Orientation of OCSe in 60 kV/cm

Treat OCSe as a rigid linear rotor with B = 4.011 GHz. A static field of 60 kV/cm acts on its dipole of 0.8 D (B3LYP/def2-TZVPPD). The coupling is 0.5034 GHz per D·kV/cm. In units of B, rounded, with constants dropped and nuclear spin ignored,

H = J² − 6.02 cos θ,

where θ is the angle between axis and field. The angular momentum J has projection M = 2 on the field. Bound the lowest energy E in this sector, and its ⟨cos θ⟩. All claims are about this model, not about experiment.

Bounds, including derived ones and the tabulated min U and max U, are rounded outwards (lower ones down, upper ones up). Slacks come from the printed numbers.

Put c = cos θ and write the state's θ dependence as (1 − c²)f(c). Then H takes f to −(1 − c²)f″ + 6cf′ + (6 − 6.02c)f. Dropping the derivatives gives E ≥ −0.02, from c = 1. The field-free state f = 1 has ⟨c⟩ = 0 and ⟨c²⟩ = 1/7, so E ≤ 6.0000.

For f = exp(∫W dc) the local energy is

U = 6 − 6.02c + 6cW − (1 − c²)(W′ + W²),

and Barta's inequalities put E between its least and greatest values on [−1, 1]. The least is concave in W, so finding a good polynomial W is a convex problem.

W = 0.92 gives U = 5.1536 − 0.5c + 0.8464c², with minimum 5.080 at c = 0.3.

W = 0.9637 − 0.099c gives U ≈ 5.17028 − 0.04699c + 0.22592c² − 0.19081c³ + 0.0098c⁴, with minima 5.1676 at c = 0.12 and 5.1682 at c = 1.

W = 0.97121 − 0.1259c + 0.024c² gives U ≈ 5.182651 + 0.003811c − 0.00052c² − 0.046507c³ + 0.061893c⁴ − 0.006043c⁵ + 0.000576c⁶, with minima 5.18226 at c = −0.15 and 5.18223 at c = 0.56.

In the table, Ritz's upper bound uses a polynomial f of one degree more than W. Degree 25 gives E ≤ 5.18348211, which is 0.817 below the field-free state's energy. Slack is the distance from min U up to that bound, relative to 0.817. The moments are those of the dual optimum, an uncertified distribution on the lowest points of U.

degree of W | min U | slack | max U | Ritz | ⟨c⟩ | ⟨c²⟩ | time
0 | 5.07 | 14% | 6.5 | 5.235 | 0.283 | 0.080 | 30 ms
1 | 5.167 | 2.0% | 5.65 | 5.1847 | 0.263 | 0.171 | 50 ms
2 | 5.1822 | 0.16% | 5.30 | 5.183493 | 0.258 | 0.184 | 80 ms
3 | 5.18324 | 0.030% | 5.222 | 5.18348216 | 0.258 | 0.185 | 100 ms
5 | 5.1834774 | 0.00058% | 5.1861 | 5.18348211 | 0.258 | 0.185 | 200 ms

The state of degree 25 has ⟨c⟩ = 0.258 and ⟨c²⟩ = 0.185. Altogether 5.1834774 ≤ E ≤ 5.18348211, or about 20.79 GHz for OCSe. Ritz's bound is at least as close as Barta's in every row. The constant W = 6.02/6 would make U flat, and the bound exact, if the cos²θ coupling were W² ≈ 1.01 in place of 0.

E is concave in the coupling x = 6.02 of cos θ, with slope −⟨cos θ⟩. Lower bounds on either side (each from its own W), with the Ritz bound at x (rounded up), therefore enclose the slope. W of degree 0 gives E ≥ 5.74 at x = 3.02 and E ≥ 4.08 at 9.02, so (5.74 − 5.19)/3 ≤ ⟨cos θ⟩ ≤ (5.19 − 4.08)/3, or 0.18 ≤ ⟨cos θ⟩ ≤ 0.37. W of degree 1 gives E ≥ 5.412 at x = 5.02 and E ≥ 4.887 at 7.02, so (5.412 − 5.184)/1 ≤ ⟨cos θ⟩ ≤ (5.184 − 4.887)/1, or 0.228 ≤ ⟨cos θ⟩ ≤ 0.297. W of degree 5 gives E ≥ 5.191194 at x = 5.99 and E ≥ 5.175728 at 6.05, so (5.191194 − 5.183483)/0.03 ≤ ⟨cos θ⟩ ≤ (5.183483 − 5.175728)/0.03, or 0.2570 ≤ ⟨cos θ⟩ ≤ 0.2585. The mean dipole of OCSe along the field is between 0.2056 and 0.2068 D.

Gaps and ratios use the printed bounds unless stated. Intermediate decimals and uncertified values are each rounded from full precision. The final lower bound is the table's at degree 5.